Squares of differential operators for a position-dependent mass

(a) On the line, with p = −i d/dx, let H = (1/2)px²p + p² + (1/2)x⁴ + 6x. Enclose E₀, the infimum of ⟨H⟩.
(b) As in (a), with H = px²p + p² + (1/2)x⁴ + 6x.
(c) As in (a), with H = 2px²p + p² + (1/2)x⁴ + 6x.

Bounds are rounded outwards (lower ones down, upper ones up). Gaps and percentages come from the rounded numbers as printed.

(a) H is real, so take ψ real. Products are reduced by parts: ∫fψψ′ = −½∫f′ψ².

The squares
  (1/2)‖x²ψ − ψ′ − 2ψ‖² = ⟨(1/2)p² + (1/2)x⁴ − 2x² + x + 2⟩
  (1/2)‖xψ′‖² = ⟨(1/2)px²p⟩
  (1/2)‖ψ′ + 2xψ + (5/2)ψ‖² = ⟨(1/2)p² + 2x² + 5x + 17/8⟩
add up to ⟨H + 33/8⟩, so E₀ ≥ −33/8 = −4.125.

Mixing xψ′ into the squares does better:
  (1/2)‖x²ψ + xψ′ − ψ‖² = ⟨(1/2)px²p + (1/2)x⁴ − (5/2)x² + 1⟩
  ‖ψ′ + (3/2)xψ + (7/4)ψ‖² = ⟨p² + (9/4)x² + (21/4)x + 25/16⟩
  (1/4)‖xψ + (3/2)ψ‖² = ⟨(1/4)x² + (3/4)x + 9/16⟩
These add up to ⟨H + 25/8⟩, so E₀ ≥ −25/8 = −3.125.

The state e^(−9(x + 6/5)²/10) has ⟨px²p⟩ = 1023/500, ⟨p²⟩ = 9/10, ⟨x⁴⟩ = 317593/67500 and ⟨x⟩ = −6/5, so E₀ ≤ 1023/1000 + 9/10 + 317593/135000 − 36/5 < −2.924.

So −3.125 ≤ E₀ ≤ −2.924, a gap of 6.1% of the height above the least value of H's Weyl symbol (3.29). Numerically (uncertified) E₀ ≈ −2.9532. On the same scale the lower bounds −4.125 and −3.125 miss it by 36% and 5.2%, and the upper by 0.89%.

(b) The squares
  (1/2)‖x²ψ − ψ′ − 2ψ‖² = ⟨(1/2)p² + (1/2)x⁴ − 2x² + x + 2⟩
  ‖xψ′‖² = ⟨px²p⟩
  (1/2)‖ψ′ + 2xψ + (5/2)ψ‖² = ⟨(1/2)p² + 2x² + 5x + 17/8⟩
add up to ⟨H + 33/8⟩, so E₀ ≥ −33/8 = −4.125.

Mixing xψ′ into the squares does better:
  (1/2)‖x²ψ + (34/25)xψ′ + (2/25)ψ′ − (4/5)ψ‖² = ⟨(578/625)px²p + (68/625)pxp + (2/625)p² + (1/2)x⁴ − (71/25)x² − (2/25)x + 108/125⟩
  (47/625)‖xψ′ − (34/47)ψ′ − (75/47)xψ − (60/47)ψ‖² = ⟨(47/625)px²p − (68/625)pxp + (1156/29375)p² + (9/47)x² + (642/1175)x + 774/5875⟩
  (45/47)‖ψ′ + (73/45)xψ + (386/225)ψ‖² = ⟨(45/47)p² + (5329/2115)x² + (56356/10575)x + 66871/52875⟩
  (29/225)‖xψ + (23/29)ψ‖² = ⟨(29/225)x² + (46/225)x + 529/6525⟩
These add up to ⟨H + 8488/3625⟩, so E₀ ≥ −8488/3625 > −2.342.

The state e^(−3(x + 1)²/4) has ⟨px²p⟩ = 3/2, ⟨p²⟩ = 3/4, ⟨x⁴⟩ = 10/3 and ⟨x⟩ = −1, so E₀ ≤ 3/2 + 3/4 + 5/3 − 6 = −25/12 < −2.083.

So −2.342 ≤ E₀ ≤ −2.083, a gap of 6.8% of the height above the least value of H's Weyl symbol (3.82). Numerically (uncertified) E₀ ≈ −2.1666. On the same scale the lower bounds −4.125 and −2.342 miss it by 51% and 4.6%, and the upper by 2.2%.

(c) The squares
  (1/2)‖x²ψ − ψ′ − 2ψ‖² = ⟨(1/2)p² + (1/2)x⁴ − 2x² + x + 2⟩
  2‖xψ′‖² = ⟨2px²p⟩
  (1/2)‖ψ′ + 2xψ + (5/2)ψ‖² = ⟨(1/2)p² + 2x² + 5x + 17/8⟩
add up to ⟨H + 33/8⟩, so E₀ ≥ −33/8 > −4.13.

Mixing xψ′ into the squares does better:
  (1/2)‖x²ψ + (29/15)xψ′ + (1/3)ψ′ − (7/30)ψ‖² = ⟨(841/450)px²p + (29/45)pxp + (1/18)p² + (1/2)x⁴ − (47/15)x² − (1/3)x + 91/360⟩
  (59/450)‖xψ′ − (145/59)ψ′ − (270/59)xψ − (427/118)ψ‖² = ⟨(59/450)px²p − (29/45)pxp + (841/1062)p² + (162/59)x² + (327/59)x + 15223/21240⟩
  (9/59)‖ψ′ + (133/90)xψ + (212/135)ψ‖² = ⟨(9/59)p² + (17689/53100)x² + (28196/39825)x + 36023/238950⟩
  (49/900)‖xψ + (16/21)ψ‖² = ⟨(49/900)x² + (56/675)x + 64/2025⟩
These add up to ⟨H + 311/270⟩, so E₀ ≥ −311/270 > −1.16.

The state e^(−(x + 1)²/2) has ⟨px²p⟩ = 5/4, ⟨p²⟩ = 1/2, ⟨x⁴⟩ = 19/4 and ⟨x⟩ = −1, so E₀ ≤ 5/2 + 1/2 + 19/8 − 6 = −5/8 < −0.62.

So −1.16 ≤ E₀ ≤ −0.62, a gap of 12% of the height above the least value of H's Weyl symbol (4.53). Numerically (uncertified) E₀ ≈ −0.964. On the same scale the lower bounds −4.13 and −1.16 miss it by 70% and 4.3%, and the upper by 7.6%.